Slowest relaxation of a stirred mixture of 4 species

N particles react by
A + B ⇌ B + C, k = 1 forward, 1 back
A + D ⇌ B + D, k = 6 forward, 2 back
A + D ⇌ C + D, k = 1 forward, 1 back
2B ⇌ B + C, k = 2 forward, 6 back
at rates k·nn′/N, or k·n(n − 1)/N for like reactants. Bound the master equation's least nonzero decay rate Δ, over all compositions, as N → ∞.

All bounds are rounded outwards (lower ones down, upper ones up). The percentage width comes from the printed bounds.

Write dp/dt = −Hp/N. Detailed balance holds at A:B:C:D = 1:3:1:3, so H is similar to a sum of positive terms hᵢⱼ, one for each pair of particles. It conserves n(D). Two particles: H = [[1,0,−1], [0,4,−6], [−1,−4,7]] on AB,BB,BC; H = [[7,−2,−1], [−6,2,0], [−1,0,1]] on AD,BD,CD; and H = 0 on any other pair. So a pair term has norm at most 10.691.

Upper bounds. The fractions obey a′ = −ab − 7ad + bc + 2bd + cd, b′ = 6ad − 2b² + 6bc − 2bd, c′ = ab + ad + 2b² − 7bc − cd, d′ = 0. Near an equilibrium, linear observables are eigenfunctions up to an error of order 1/√N, so each nonzero eigenvalue x of the linearized dynamics is at least Δ. Among the species present, its matrix is minus the Jacobian. For absent species it is instead minus the rate matrix of one such particle in that background, which counts as lost when a reaction leaves two of them. A search for equilibria with low x gave these examples. By composition A:B:C:D,
1:0:0:0 has [[0,0,0,0], [0,1,0,0], [0,0,0,0], [0,0,0,7]], x²(x − 1)(x − 7) = 0, so Δ ≤ 1.
0:0:1:0 has [[0,0,0,0], [0,7,0,0], [0,0,0,0], [0,0,0,1]], x²(x − 1)(x − 7) = 0, so Δ ≤ 1.
0:0:0:1 has [[7,−2,−1,0], [−6,2,0,0], [−1,0,1,0], [0,0,0,0]], x²(x² − 10x + 10) = 0, so Δ ≤ 5 − √15 ≤ 1.128.
1:0:1:0 has [[0,0,0,0], [0,3,0,0], [0,0,0,0], [0,0,0,3]], x²(x − 3)² = 0, so Δ ≤ 3.
1:3:1:0 has [[3,0,−3,0], [0,6,−18,0], [−3,−6,21,0], [0,0,0,0]]/5, x²(5x² − 30x + 18) = 0, so Δ ≤ (15 − 3√15)/5 ≤ 0.67621.
2:6:2:1 has [[13,−2,−7,0], [−6,14,−36,0], [−7,−12,43,0], [0,0,0,0]]/11, x²(121x² − 770x + 850) = 0, so Δ ≤ (35 − 5√15)/11 ≤ 1.422.

Lower bounds. H² sums products of pair terms that coincide (≥ 0), share one particle (T) or are disjoint (R ≥ 0). If T + tR ≥ κH for n particles and some fixed t, averaging over the n-subsets of N particles gives T + tR(n − 3)/(N − 3) ≥ κH(N − 2)/(n − 2). For large N the left side is at most H², so Δ ≥ κ/(n − 2). For n = 3, κ is the least generalized eigenvalue away from the zero mode. On the classes of connected states on which H acts:
AAB,ABB,ABC,BBB,BBC,BCC: H = [[2,0,−1,0,0,0], [0,6,−6,0,−2,0], [−2,−4,8,0,0,−2], [0,0,0,12,−12,0], [0,−2,0,−12,18,−12], [0,0,−1,0,−4,14]], T = [[2,0,−2,0,0,2], [0,20,−18,12,−32,36], [−4,−12,16,0,12,−28], [0,12,0,168,−228,144], [0,−32,18,−228,332,−252], [2,12,−14,48,−84,98]], κ(5κ⁴ − 132κ³ + 792κ² − 1576κ + 924) = 0, κ = 0
AAD,ABD,ACD,BBD,BCD,CCD: H = [[14,−2,−1,0,0,0], [−12,10,0,−4,−2,0], [−2,0,8,0,−2,−2], [0,−6,0,8,−6,0], [0,−2,−6,−4,10,0], [0,0,−1,0,0,2]], T = [[98,−30,−14,8,6,2], [−180,72,18,−32,0,0], [−28,6,16,8,−18,−4], [72,−48,36,40,−36,0], [36,0,−54,−24,48,0], [2,0,−2,0,0,2]], 7κ⁵ − 117κ⁴ + 504κ³ − 164κ² − 948κ + 684 = 0, κ = −1.351
ADD,BDD,CDD: H = [[14,−4,−2], [−12,4,0], [−2,0,2]], T = [[124,−36,−16], [−108,32,12], [−16,4,4]], κ² − 10κ + 10 = 0, κ = 5 − √15
That proves nothing.
For n = 4, t = 1, κ is the least generalized eigenvalue away from the zero mode. On the classes of connected states on which H acts:
the 10 states connected to AAAB: κ = 0.2001
the 10 states connected to AAAD: κ = −0.6126
AADD,ABDD,ACDD,BBDD,BCDD,CCDD: H = [[28,−4,−2,0,0,0], [−24,19,0,−8,−3,0], [−4,0,16,0,−4,−4], [0,−12,0,12,−6,0], [0,−3,−12,−4,13,0], [0,0,−2,0,0,4]], T + R = [[640,−152,−72,32,20,8], [−912,404,72,−168,−24,0], [−144,24,192,16,−80,−48], [288,−252,72,160,−60,0], [120,−24,−240,−40,140,24], [8,0,−24,0,4,16]], 45κ⁵ − 2578κ⁴ + 49530κ³ − 384912κ² + 1097720κ − 689952 = 0, κ = 0.8609
ADDD,BDDD,CDDD: H = [[21,−6,−3], [−18,6,0], [−3,0,3]], T + R = [[372,−108,−48], [−324,96,36], [−48,12,12]], κ² − 20κ + 40 = 0, κ = 10 − 2√15
That proves nothing.

Lower bounds on Δ as n grows. Knabe's version uses only the n-particle gap ε and the pair term's norm, and the other columns are κ/(n − 2):
n | largest matrix | gap ε of H ≥ | Knabe (ε − 10.691)/(n − 2) | t = 0 | t = 1 | t = 100 | seconds
3 | 6 | 1.593 | none | fails (≈ −1.4) | fails (≈ −1.4) | fails (≈ −1.4) | 0.02
4 | 10 | 1.935 | none | fails (≈ −0.49) | fails (≈ −0.31) | 0.289 | 0.03
5 | 15 | 2.341 | none | fails (≈ −0.12) | 0.166 | 0.473 | 0.03
7 | 28 | 3.35 | none | 0.124 | 0.289 | 0.636 | 0.07
10 | 55 | 5.276 | none | 0.148 | 0.428 | 0.6716 | 0.1
15 | 120 | 8.825 | none | 0.169 | 0.562 | 0.6744 | 0.4
25 | 325 | 15.67 | 0.216 | 0.187 | 0.620 | 0.67526 | 3

So 0.67526 ≤ Δ ≤ 0.67621, a width of 0.14% of the upper bound. A worst state (uncertified) at n = 25, t = 100 has mean composition 23:58:19:≈0%, against 20:60:20:0% for the best equilibrium above.